Anticommuting sets for the transverse-field Ising model on a square with a triangular roof

Each site has a spin ½ with Pauli matrices X, Y, Z, and a string is a product of these. Enclose the lowest eigenvalue E₀ of
  (a) H = Z₁Z₂ + Z₁Z₄ + Z₁Z₅ + Z₂Z₃ + Z₂Z₅ + 2Z₃Z₄ − 4X₁ − 4X₂ − X₃ − X₄ − X₅
  (b) H = −Z₁Z₂ − Z₁Z₄ − Z₁Z₅ − Z₂Z₃ − Z₂Z₅ − Z₃Z₄ − 5X₁ − 5X₂ − 5X₃ − 5X₄ − 5X₅

Bounds are rounded outwards (lower ones down, upper ones up). Percentages come from the rounded numbers as printed.

(a) Giving each term its own lowest eigenvalue, E₀ ≥ −18. These terms anticommute:
  Z₁Z₂ with X₁, X₂
  Z₁Z₄ with X₁, X₄
  Z₁Z₅ with X₁, X₅
  Z₂Z₃ with X₂, X₃
  Z₂Z₅ with X₂, X₅
  Z₃Z₄ with X₃, X₄
A sum Σ aP of mutually anticommuting strings squares to Σ a², so it is at least −√(Σ a²). Splitting the terms into such groups,
  −4X₁ + Z₁Z₂ ≥ −√(16 + 1) = −√17
  −4X₂ + Z₂Z₃ ≥ −√(16 + 1) = −√17
  −X₃ + 2Z₃Z₄ ≥ −√(1 + 4) = −√5
  −X₄ + Z₁Z₄ ≥ −√(1 + 1) = −√2
  −X₅ + Z₁Z₅ ≥ −√(1 + 1) = −√2
  Z₂Z₅ ≥ −1
and E₀ ≥ −1 − 2√2 − √5 − 2√17 ≥ −14.3108.

Putting a = ⟨P⟩ gives Σ⟨P⟩² ≤ 1 on any such set. These inequalities can be added with weights, even where the sets overlap. The weighted sets
  3 × {Z₁Z₂, X₁}
  1 × {Z₁Z₂, X₂}
  4 × {Z₂Z₃, X₂}
  4 × {Z₁Z₄, X₁}
  3 × {Z₃Z₄, X₃}
  3 × {Z₃Z₄, X₄}
  2 × {Z₁Z₅, X₁}
  2 × {Z₁Z₅, X₅}
  4 × {Z₂Z₅, X₂}
add up to 4⟨Z₁Z₂⟩² + 4⟨Z₁Z₄⟩² + 4⟨Z₁Z₅⟩² + 4⟨Z₂Z₃⟩² + 4⟨Z₂Z₅⟩² + 6⟨Z₃Z₄⟩² + 9⟨X₁⟩² + 9⟨X₂⟩² + 3⟨X₃⟩² + 3⟨X₄⟩² + 2⟨X₅⟩² ≤ 26. By Cauchy–Schwarz, with each squared coupling divided by its coefficient in that sum,
  ⟨H⟩² ≤ 26·(1/4 + 1/4 + 1/4 + 1/4 + 1/4 + 4/6 + 16/9 + 16/9 + 1/3 + 1/3 + 1/2) = 3107/18,
so E₀ ≥ −13.1382.

For an upper bound, take these blocks side by side (unnormalized, with Z = 1 on ↑):
  3|↑↑↑⟩ + 5|↑↑↓⟩ + 4|↑↓↑⟩ + 4|↑↓↓⟩ + 5|↓↑↑⟩ + 5|↓↑↓⟩ + 5|↓↓↑⟩ + 3|↓↓↓⟩ on sites 1, 2 and 5, with ⟨X₁⟩ = ⟨X₂⟩ = 24/25, ⟨Z₁⟩ = −3/25, ⟨Z₂⟩ = 3/25, ⟨X₅⟩ = 71/75, ⟨Z₁Z₂⟩ = −7/75, ⟨Z₁Z₅⟩ = ⟨Z₂Z₅⟩ = −16/75
  2|↑↑⟩ + 3|↑↓⟩ + 6|↓↑⟩ + 2|↓↓⟩ on sites 3 and 4, with ⟨X₃⟩ = ⟨X₄⟩ = 36/53, ⟨Z₃⟩ = −27/53, ⟨Z₄⟩ = 27/53, ⟨Z₃Z₄⟩ = −37/53
A term's mean is the product of its parts' means in the blocks. This gives ⟨H⟩ = −7/75 + (−3/25)·(27/53) − 16/75 + (3/25)·(−27/53) − 16/75 + 2·(−37/53) − 4·(24/25) − 4·(24/25) − 36/53 − 36/53 − 71/75 ≤ −12.0236.

Hence −13.1382 ≤ E₀ ≤ −12.0236, a gap of 9.3% of the trial energy's depth below the spectrum's mean (at 0). Numerically (uncertified) E₀ ≈ −12.2962, so the lower bound has 76% of the slack. In the numerical ground state the sets have Σ⟨P⟩² ≈ 0.92, 0.92, 0.96, 0.96, 0.98, 0.98, 0.93, 0.97, 0.93. Equality in the bound would need, among other things, ⟨Z₁Z₂⟩ ≈ −0.49, ⟨Z₁Z₅⟩ ≈ −0.49 and ⟨Z₂Z₅⟩ ≈ −0.49, where that state has −0.13, −0.15 and −0.15.

(b) Term by term, E₀ ≥ −31. Grouping the terms,
  −5X₁ − Z₁Z₂ ≥ −√(25 + 1) = −√26
  −5X₂ − Z₂Z₃ ≥ −√(25 + 1) = −√26
  −5X₃ − Z₃Z₄ ≥ −√(25 + 1) = −√26
  −5X₄ − Z₁Z₄ ≥ −√(25 + 1) = −√26
  −5X₅ − Z₁Z₅ ≥ −√(25 + 1) = −√26
  −Z₂Z₅ ≥ −1
and E₀ ≥ −1 − 5√26 ≥ −26.4951.

The weighted sets
  2 × {Z₁Z₂, X₁}
  2 × {Z₂Z₃, X₂}
  1 × {Z₂Z₃, X₃}
  3 × {Z₁Z₄, X₄}
  2 × {Z₃Z₄, X₃}
  1 × {Z₁Z₅, X₁}
  2 × {Z₁Z₅, X₅}
  1 × {Z₂Z₅, X₂}
  1 × {Z₂Z₅, X₅}
add up to 2⟨Z₁Z₂⟩² + 3⟨Z₁Z₄⟩² + 3⟨Z₁Z₅⟩² + 3⟨Z₂Z₃⟩² + 2⟨Z₂Z₅⟩² + 2⟨Z₃Z₄⟩² + 3⟨X₁⟩² + 3⟨X₂⟩² + 3⟨X₃⟩² + 3⟨X₄⟩² + 3⟨X₅⟩² ≤ 15. By Cauchy–Schwarz,
  ⟨H⟩² ≤ 15·(1/2 + 1/3 + 1/3 + 1/3 + 1/2 + 1/2 + 25/3 + 25/3 + 25/3 + 25/3 + 25/3) = 1325/2,
so E₀ ≥ −5√106/2 ≥ −25.7391.

For an upper bound, take these blocks side by side:
  5|↑↑↑⟩ + 4|↑↑↓⟩ + 4|↑↓↑⟩ + 4|↑↓↓⟩ + 4|↓↑↑⟩ + 4|↓↑↓⟩ + 4|↓↓↑⟩ + 5|↓↓↓⟩ on sites 1, 2 and 5, with ⟨X₁⟩ = ⟨X₂⟩ = ⟨X₅⟩ = 72/73, ⟨Z₁⟩ = ⟨Z₂⟩ = 0, ⟨Z₁Z₂⟩ = ⟨Z₁Z₅⟩ = ⟨Z₂Z₅⟩ = 9/73
  |↑↑⟩ + |↑↓⟩ + |↓↑⟩ + |↓↓⟩ on sites 3 and 4, with ⟨X₃⟩ = ⟨X₄⟩ = 1, ⟨Z₃⟩ = ⟨Z₄⟩ = ⟨Z₃Z₄⟩ = 0
This gives ⟨H⟩ = −9/73 − 9/73 − 9/73 − 5·(72/73) − 5·(72/73) − 5 − 5 − 5·(72/73) = −1837/73 ≤ −25.1643.

Hence −25.7391 ≤ E₀ ≤ −25.1643, a gap of 2.3% of the trial energy's depth below the spectrum's mean (at 0). Numerically E₀ ≈ −25.3195, so the lower bound has 73% of the slack. In the ground state the sets have Σ⟨P⟩² ≈ 0.98, 0.98, 0.99, 0.99, 0.99, 0.98, 0.99, 0.98, 0.99. Equality in the bound would need, among other things, ⟨Z₃Z₄⟩ ≈ 0.29, ⟨Z₂Z₅⟩ ≈ 0.29 and ⟨Z₁Z₂⟩ ≈ 0.29, where that state has 0.10, 0.12 and 0.12.